Magnetization steps of spins 3/2 on a ring of 13 with second-neighbour bonds

All 13 sites have spin s = 3/2. H = Σ J Sᵢ·Sⱼ over 26 bonds:
J = 1 on the path 1–2–…–13, 1–3, 1–12, 1–13, 2–4, 2–13, 3–5, 4–6, 5–7, 6–8, 7–9, 8–10, 9–11, 10–12, 11–13
Bound the lowest energy E(S) of each total spin. With M the total Sᶻ, which M are provably the ground state's in H − hM?

Bounds on E(S) are rounded outwards (lower ones down, upper ones up), and the largest ε is rounded up. Gaps, steps and percentages come from the printed numbers.

The polarized state has E(39/2) = 26×2.25 = 58.5. A magnon Σ uᵢS⁻ᵢ lowers this by ε if εuᵢ = Σⱼ J sⱼ(uᵢ − uⱼ). Here Σⱼ J sⱼ is 6 on every site, which leads to ε(ε⁶ − 39ε⁵ + (2457/4)ε⁴ − (39663/8)ε³ + (85293/4)ε² − (1443663/32)ε + 2208141/64)² = 0. The largest ε is just under 9.3094 (2-fold). With each spin split into 2s spins 1/2, magnons are bosons whose hard cores and SᶻSᶻ repulsion (J > 0) only raise the energy, so E(39/2 − k) ≥ 58.5 − 9.3094k, and ε is the saturation field.

For S = 5/2, split H − 2.25M into solvable pieces and their symmetry images, whose minima add up to a lower bound. S(A) sums the spins on the sites A, and a ⊗ b → c gives the sizes of two spins and of their sum. M′ is a piece's own M:
  0.25 S₁·S(3,12) is least at 3/2 ⊗ 3 → 3/2: 0.25×(−6) = −1.5 [13 images]
  0.25 S(1,2,3)² − 0.75M′ is least at spin 1/2: 0.25×0.75 − 0.75×(1/2) = −0.1875 [13 images]
Bonds in several pieces get their full J: 2×0.5 = 1 on 1–2; 0.5 + 2×0.25 = 1 on 1–3 (and bonds equivalent by symmetry). The pieces' fields total 3×0.75 = 2.25 on every site. Subtract the squares' s(s+1) terms, 36.5625. The sum is −13×1.5 − 13×0.1875 − 36.5625 = −58.5, so at M = S, E(S) ≥ −58.5 + 2.25S.

A moment bound minimizes ⟨H⟩ requiring only ⟨O†O⟩ ≥ 0 for spin polynomials O of a given degree (at degree 3, scalars and vectors on connected sites), and that S² acts as S(S+1) in the moments used. From degree 2 it also uses two facts about a sector's lowest state: ⟨[H, Sᵢ·Sⱼ×Sₖ]⟩ = 0, and ⟨[O, [H, O]]⟩ ≥ 0 for O = Σ c Sᵢ·Sⱼ. At S = 5/2 the sizes are 6 (<0.1 s), 153 (0.2 s) and 915 (2 s) moments. Certified bounds on E(S), with the pieces retuned for each S:
S | multiplets | magnons ≥ | pieces ≥ | degree 1 ≥ | degree 2 ≥ | degree 3 ≥ | trial ≤
37/2 | 12 | 49.190 | 48.750 | 32.334 | 48.854 | 49.174 | 49.191
35/2 | 78 | 39.881 | 39.000 | 23.502 | 39.695 | 40.118 | 40.248
33/2 | 364 | 30.571 | 29.250 | 15.148 | 31.023 | 31.526 | 31.742
31/2 | 1352 | 21.262 | 19.500 | 7.270 | 22.834 | 23.400 | 23.687
29/2 | 4212 | 11.953 | 10.750 | −0.129 | 15.130 | 15.740 | 16.090
27/2 | 11,362 | 2.643 | 2.500 | −7.052 | 7.912 | 8.548 | 8.957
25/2 | 27,092 | −6.666 | −5.250 | −13.497 | 1.184 | 1.827 | 2.291
23/2 | 57,915 | −15.976 | −12.500 | −19.464 | −5.055 | −4.419 | −3.902
21/2 | 112,112 | −25.285 | −19.250 | −24.954 | −10.804 | −10.186 | −9.620
19/2 | 197,912 | −34.594 | −25.000 | −29.967 | −16.064 | −15.470 | −14.859
17/2 | 320,112 | −43.904 | −30.750 | −34.502 | −20.836 | −20.265 | −19.616
15/2 | 475,696 | −53.213 | −36.500 | −38.560 | −25.119 | −24.566 | −23.888
13/2 | 649,936 | −62.523 | −42.250 | −42.141 | −28.912 | −28.368 | −27.671
11/2 | 815,112 | −71.832 | −45.500 | −45.244 | −32.213 | −31.664 | −30.963
9/2 | 933,712 | −81.141 | −48.375 | −47.870 | −35.014 | −34.449 | −33.764
7/2 | 966,602 | −90.451 | −50.625 | −50.018 | −37.303 | −36.717 | −36.076
5/2 | 884,520 | −99.760 | −52.875 | −51.689 | −39.069 | −38.465 | −37.901
3/2 | 679,172 | −109.070 | −53.625 | −52.882 | −40.315 | −39.690 | −39.237
1/2 | 369,512 | −118.379 | −53.625 | −53.598 | −41.042 | −40.395 | −40.061

Relative to the spectrum's width, about 58.5 + 40.061 = 98.561, the worst gaps to the trial energies are 79% for magnons (at S = 1/2), 15% for pieces (at S = 5/2), 17% for degree 1 (at S = 37/2), 1.3% for degree 2 (at S = 9/2) and 0.71% for degree 3 (at S = 11/2).

M = S is lowest wherever its trial energy − hS is below the lower bound − hS′ of every other spin S′. That proves these steps below saturation:
  M = 1/2 between h = 0 and −39.69 + 40.061 = 0.371
  M = 33/2 between h = 31.742 − 23.4 = 8.342 and 40.118 − 31.742 = 8.376
  M = 35/2 between h = 40.248 − 31.526 = 8.722 and 49.19 − 40.248 = 8.942
  M = 37/2 between h = 49.191 − 40.118 = 9.073 and 58.5 − 49.191 = 9.309
The widest of these, at 1/39 of the full M, spans 4.0% of the saturation field. The table leaves M = 3/2, 5/2, 7/2, 9/2, 11/2, 13/2, 15/2, 17/2, 19/2, 21/2, 23/2, 25/2, 27/2, 29/2 and 31/2 undecided.